A renormalized lower bound for a spin-½ chain with XZ and X terms

Each site n ∈ ℤ has a spin ½, with Pauli matrices Xₙ, Yₙ, Zₙ, and

H = Σₙ [XₙZₙ₊₁ − 0.25 Xₙ].

Bound the ground-state energy per site, e, by consistent marginals that a matrix-product tensor compresses.

Bounds are rounded outwards (lower ones down, upper ones up). Gaps come from the printed numbers.

Take the matrix-product state with A(↑) = [[1, −1], [1, 0]] and A(↓) = [[3, 1], [−1, −1]]. On the entries 11, 12, 22 of a symmetric M, its transfer map M → ΣAMAᵀ is [[10, 4, 2], [−2, −5, −1], [2, 2, 1]], with leading eigenvalue 9.79. Contracting with the left and right fixed points [[0.838, 0.124], [0.124, 0.162]] and [[0.838, −0.124], [−0.124, 0.162]] (shown rounded) gives ⟨XₙZₙ₊₁⟩ = −0.6064 and ⟨Xₙ⟩ = 0.6662, so e ≤ −0.7729. Bond dimension χ = 32 gives e ≤ −0.775617. The best product state found has −0.683954, which puts the correlation energy at about 0.091663. Gaps to −0.775617, in brackets below, are fractions of that.

Minimizing the energy over density matrices of a window whose left and right marginals agree gives e ≥ −1.031 on 2 sites (279%), −0.802 on 3 (29%), −0.793 on 4 (19%), −0.7799 on 5 (4.7%), −0.7780 on 6 (2.6%) and −0.77626 on 7 (0.70%), the last in 4 s.

Beyond six sites, keep only ω = (1⊗W⊗1)ρ(1⊗W⊗1)ᵀ, of side 4χ², where W sends the inner spins to the product of their matrices: ↑↑ → [[0, −1], [1, −1]], ↑↓ → [[4, 2], [3, 1]], ↓↑ → [[4, −3], [−2, 1]], ↓↓ → [[8, 2], [−2, 0]], and so on. If R and L multiply in one more spin's matrix on the right and on the left, the next length's ω′ ⪰ 0 has tr_right ω′ = (1⊗R)ω(1⊗R)ᵀ and tr_left ω′ = (L⊗1)ω(L⊗1)ᵀ. The true state meets all these conditions whatever the tensor, so each entry below is a lower bound on e. A column ends when it stalls, closes the gap or grows costly.

sites | side of ρ | the tensor above | a χ = 3 tensor with energy −0.77539 | a χ = 4 tensor with energy −0.775607
8 | 256 | −0.77612 (0.55%), 0.3 s | −0.77612 (0.55%), 0.5 s | −0.77612 (0.55%), 3 s
12 | 4096 | −0.77579 (0.19%), 0.4 s | −0.775699 (0.089%), 2 s | −0.775657 (0.044%), 17 s
16 | 65536 | −0.77578 (0.18%), 0.6 s | −0.775681 (0.070%), 3 s | −0.775626 (0.0098%), 31 s
24 | 2²⁴ | −0.77578 (0.18%), 0.7 s | −0.775680 (0.069%), 5 s | −0.775623 (0.0065%), 58 s

Compression leaves a gap of 0.000006 at best in this table, 107 times smaller than the 0.000643 of seven full sites. A random χ = 2 tensor gives −0.7767 (1.2%) on 12 sites. Altogether −0.775623 ≤ e ≤ −0.775617. The lower bound comes from the table's entry for 24 sites and χ = 4, and the upper from the state with χ = 32, by separate certificates that are not printed.

uncertified mean | optimum on 24 sites, χ = 4 | a trial state of large χ
XₙZₙ₊₁ | −0.6150 | −0.6150
Xₙ | 0.6423 | 0.6424